Three charges, antisymmetric: a moment bootstrap for the energy, and which identities to add

Particles 1, 2 and 3 move with masses 1, 1 and 0.5 and charges −1, −1 and 2, and their centre of mass is at rest. The distances of 1 and 2 from 3 are a and b, and from each other u. Throughout, ∇² stands for Σ∇ᵢ²/mᵢ and ∇f·∇g for Σ∇ᵢf·∇ᵢg/mᵢ, summed over the moving particles. E is the lowest level with orbital angular momentum 0 whose spatial wave function is antisymmetric in 1 and 2. In units with ħ = 1, in which the Coulomb energy of unit charges at unit distance is 1,
  H = −∇²/2 + V, with V = −2/a − 2/b + 1/u.
A large variational calculation gives E ≈ −0.733334 (computed), and the continuum for this symmetry starts at −2/3. The task is to prove a lower bound without a basis set.

Use Hylleraas's coordinates s = a + b, t = a − b and u. Let p = ab, and let c = (a² + b² − u²)/(2ab) be the cosine of the angle at 3. So V = 1/u − 2s/p, and the configurations are |t| ≤ u ≤ s. The lowest state is unique and has no nodes beyond those that its symmetry forces, so it is χ times a function of s, t and u that is even in t, where χ = st. As ∇²χ = 0, ∇²(χf) = χΔf, where Δf = ∇²f + 2∇χ·∇f/χ. Then
  |∇s|² = 6 + 4c, |∇t|² = 6 − 4c, |∇u|² = 2, ∇s·∇t = 0, ∇s·∇u = s(1 − c)/u, ∇t·∇u = t(1 + c)/u, Δs = 12/s + 6s/p + 8c/s, Δt = 12/t − 6t/p − 8c/t, Δu = 8/u.

Let ψ be the lowest state, ⟨X⟩ the mean of X with weight |ψ|², and g = ∇ ln(ψ/χ). For any function f, ⟨f(H − E)⟩ = 0, which after integrating by parts reads
  ⟨f|g|²/2 + f(V − E) − Δf/4⟩ = 0.
For any vector field Y, integrating by parts gives
  ⟨Y·g + div Y/2⟩ = 0,
where div includes the weight |χ|², so that div(h∇v) = ∇h·∇v + hΔv. Here Y and ∇f must stay bounded near the charges, have no jumps, and grow at most like a power, so that no boundary term is left. The bootstrap keeps a few of these identities, forgets that they come from a wave function, and allows any probability distribution of the configuration and of g that satisfies them. The bound is the lowest energy of any allowed distribution. An identity that this distribution already satisfies can't improve it alone. One that it violates may not either, if other distributions tie with it. To prove a bound, add the identities with multipliers, so that f and Y become sums, and κ multiplies the virial theorem, ⟨|g|²/2 − V′/2⟩ = 0, where V′ is the derivative of V with respect to a dilation, which multiplies each term by its degree in length. Completing the square in g gives
  ⟨f(V − E) − κV′/2 − Δf/4 + div Y/2 − |Y|²/(2(f + κ))⟩ ≤ 0, provided that f ≥ 0 and f + κ ≥ 0.
So if the function in these brackets is nowhere negative with E₀ in place of E, then (E − E₀)⟨f⟩ ≥ 0, and E ≥ E₀. “Proved” means that this was verified rigorously for all configurations by Bernstein subdivision. Proved bounds are rounded down, and the gaps and their percentages come from the bounds and E as printed. Limits are for ε → 0⁺, and a vanishing probability can still add to a mean that is large there. The distributions are rounded, so they meet even the kept identities only to within about 3% of their terms.

Each round scans a list of 25 simple identities for single additions, taking each f with its matching Y. It also looks for groups, by adding all the identities up to some degree and, if they gain, dropping the least useful in turn. It sets aside additions that gain too little, are numerically doubtful, or would bring more than 8 new identities or 20 in all. Of the rest it keeps the one with the largest estimate of ln(old gap/new gap)/(n + 1), even if another has a better bound. Here n is the number of identities added, and the gap is to the computed E. Any other additions shown are picked afterwards, and only if their bounds are worse and don't nearly tie. The tests on the distributions also come afterwards, and play no part in the choice.

Start with (1) and (2):
  (1) f = 1: ⟨|g|²⟩/2 + ⟨1/u⟩ − 2⟨s/p⟩ − E = 0.
  (2) Y = ∇s: ⟨∇s·g⟩ + 2⟨(3 + 2c)/s⟩ + 3⟨s/p⟩ = 0.
With f = 1 and Y = 0.67∇s, E ≥ −2.25 is proved, which leaves a gap of 1.5 to the computed E.
The allowed distribution with the lowest energy is about this one (computed), which no wave function has:
  probability 1 at s = 2/ε, t = 1/ε, u = 1/ε (both far away, in line on the same side of 3), with g = −0.67∇s
  probability 1.1ε at s = 5 + ε, t = 5, u = 5 (particle 2 at 3, in line on the same side of 3), with g = −0.67∇s

Round 1. Some of the candidate identities, tested on this distribution with E = −2.25:
  (3) f = u: ⟨u|g|²⟩/2 − 2⟨1/u⟩ + 1 − 2⟨su/p⟩ − E⟨u⟩ = 0.
    Here the left side tends to +∞.
  (4) Y = u∇s: ⟨u∇s·g⟩ + ⟨s(1 − c)/u⟩/2 + 2⟨u(3 + 2c)/s⟩ + 3⟨su/p⟩ = 0.
    Here the left side tends to −∞.
  (5) f = s: ⟨s|g|²⟩/2 − ⟨(3 + 2c)/s⟩ + ⟨s/u⟩ − 3⟨s/p⟩/2 − 2⟨s²/p⟩ − E⟨s⟩ = 0.
    Here the left side tends to +∞.
  (6) Y = s∇s: ⟨s∇s·g⟩ + 9 + 3⟨s²/p⟩ + 6⟨c⟩ = 0.
    Here the left side tends to −∞.
  (7) Y = t∇t: ⟨t∇t·g⟩ + 9 − 3⟨t²/p⟩ − 6⟨c⟩ = 0.
    Here the left side is 0 + 9.0 − 37.0 − 6.0 ≈ −34.0.
  (8) Y = ∇u: ⟨∇u·g⟩ + 4⟨1/u⟩ = 0.
    Here the left side is 0 + 0 ≈ 0.00.
  (9) The virial theorem, from ⟨[H, G]⟩ = 0 for the generator G of dilations: ⟨|g|²⟩/2 + ⟨1/u⟩/2 − ⟨s/p⟩ = 0.
    Here the left side is 2.24 + 0 − 2.20 ≈ 0.04.
Adding identities to those kept so far would give (computed):
  (5) and (6): no gain (meaning under about 1% of what is left to gain)
  (3), (4), (5) and (7): E ≥ −0.80
  (8): no gain
  (9): no gain
Keep (3), (4), (5) and (7). Leaving one of them out would give, for example (computed):
  (3), (4) and (5) alone: no gain
  (3), (4) and (7) alone: E ≥ −1.32
With f = 1 + 0.05s + 0.1225u and Y = (0.732 + 0.05u)∇s − 0.065t∇t, E ≥ −0.799 is proved, which leaves a gap of 0.066.

Round 2. Some of the candidate identities:
  (10) f = u²: ⟨u²|g|²⟩/2 − 5 + ⟨u⟩ − 2⟨su²/p⟩ − E⟨u²⟩ = 0.
  (11) Y = u²∇s: ⟨u²∇s·g⟩ + ⟨s(1 − c)⟩ + 2⟨u²(3 + 2c)/s⟩ + 3⟨su²/p⟩ = 0.
  (12) Y = u∇u: ⟨u∇u·g⟩ + 5 = 0.
Adding identities to those kept so far would give (computed):
  (6): no gain
  (9): no gain
  (10) and (11): no gain
  (12): E ≥ −0.769
Keep (12). With f = 1 + 0.04s + 0.185u and Y = (0.728 + 0.08u)∇s − 0.07t∇t + 0.035u∇u, E ≥ −0.77 is proved, which leaves a gap of 0.037.
The allowed distribution with the lowest energy is about this one (computed), which no wave function has:
  probability 0.74 at s = 13.03, t = 8.89, u = 10.17 (62° apart as seen from 3), with g = −0.453∇s + 0.183∇t − 0.1∇u
  probability 0.26 at s = 9.4, t = 8, u = 9.4 (in line on opposite sides of 3), with g = −0.475∇s + 0.18∇t − 0.11∇u
  probability 0.034ε² at s = 1/ε + ε, t = 1/ε, u = 1/ε (particle 2 at 3, particle 1 far away, in line on the same side of 3), with g = −0.356∇s + 0.311∇t − 0.156∇u

Round 3. Some of the candidate identities, tested on this distribution with E = −0.77:
  (9) as above.
    Here the left side is 0.792 + 0.050 − 0.826 ≈ 0.016.
  (6) as above.
    Here the left side is −37.8 + 9.0 + 28.1 + 0.5 ≈ −0.2.
  (10) as above.
    Here the left side tends to −∞.
  (13) Y = u²∇u: ⟨u²∇u·g⟩ + 6⟨u⟩ = 0.
    Here the left side is −48.2 + 59.8 ≈ 11.6.
  (14) f = t²: ⟨t²|g|²⟩/2 − 9 + ⟨t²/u⟩ + 3⟨t²/p⟩ + 6⟨c⟩ − 2⟨st²/p⟩ − E⟨t²⟩ = 0.
    Here the left side tends to −∞.
  (15) Y = t²∇u: ⟨t²∇u·g⟩ + ⟨t²(5 + c)/u⟩ = 0.
    Here the left side is −35.7 + 38.5 ≈ 2.8.
  (16) f = su: ⟨su|g|²⟩/2 + ⟨s(c − 5)/u⟩/2 − ⟨u(3 + 2c)/s⟩ + ⟨s⟩ − 3⟨su/p⟩/2 − 2⟨s²u/p⟩ − E⟨su⟩ = 0.
    Here the left side tends to −∞.
  (17) Y = su∇s: ⟨su∇s·g⟩ + ⟨s²(1 − c)/u⟩/2 + 9⟨u⟩ + 3⟨s²u/p⟩ + 6⟨uc⟩ = 0.
    Here the left side tends to +∞.
  (18) Y = st∇t: ⟨st∇t·g⟩ + 9⟨s⟩ − 3⟨st²/p⟩ − 6⟨sc⟩ = 0.
    Here the left side tends to −∞.
  (19) Y = s∇u: ⟨s∇u·g⟩ + ⟨s(9 − c)/u⟩/2 = 0.
    Here the left side is −5.54 + 5.35 ≈ −0.19.
Adding identities to those kept so far would give (computed):
  (9): no gain
  (6), (10), (13), (14), (15), (16), (17) and (18): E ≥ −0.748
  (19): E ≥ −0.768
Keep (6), (10), (13), (14), (15), (16), (17) and (18). Leaving one of them out would give, for example (computed):
  (6), (10), (13), (14), (15), (16) and (17) alone: no gain
  (6), (10), (13), (14), (15), (16) and (18) alone: no gain
With f = 1 + 0.425s + 0.258u + 0.1851su + 0.016t² − 0.0244u² and Y = (0.911 + 0.13s + 0.367u + 0.068su)∇s + (−0.03t − 0.05st)∇t + (−0.16u − 0.034t² + 0.07u²)∇u, E ≥ −0.7488 is proved, which leaves a gap of 0.015.

Round 4. Some of the candidate identities:
  (20) f = s²: ⟨s²|g|²⟩/2 − 9 + ⟨s²/u⟩ − 3⟨s²/p⟩ − 6⟨c⟩ − 2⟨s³/p⟩ − E⟨s²⟩ = 0.
  (21) Y = s²∇s: ⟨s²∇s·g⟩ + 4⟨s(3 + 2c)⟩ + 3⟨s³/p⟩ = 0.
Adding identities to those kept so far would give (computed):
  (20) and (21): no gain
  (19): no gain
  (8), (9), (11) and (19): E ≥ −0.7424
  (8): E ≥ −0.7480
Keep (8), (9), (11) and (19). Leaving one of them out would give, for example (computed):
  (8), (11) and (19) alone: E ≥ −0.7475
With f = 1 + 0.68s − 0.096u + 0.272su + 0.032t² − 0.0927u², Y = (2.678 + 0.26s + 0.198u + 0.101su − 0.02u²)∇s + (−0.034t − 0.06st)∇t + (−0.9 + 0.08s − 0.27u − 0.03t² + 0.072u²)∇u and κ = 5, E ≥ −0.7428 is proved, which leaves a gap of 0.0095.
One more round was tried, but did not end in a better proved bound.

With 19 identities, the gap is 0.62% of the first one, and 14% of the binding energy.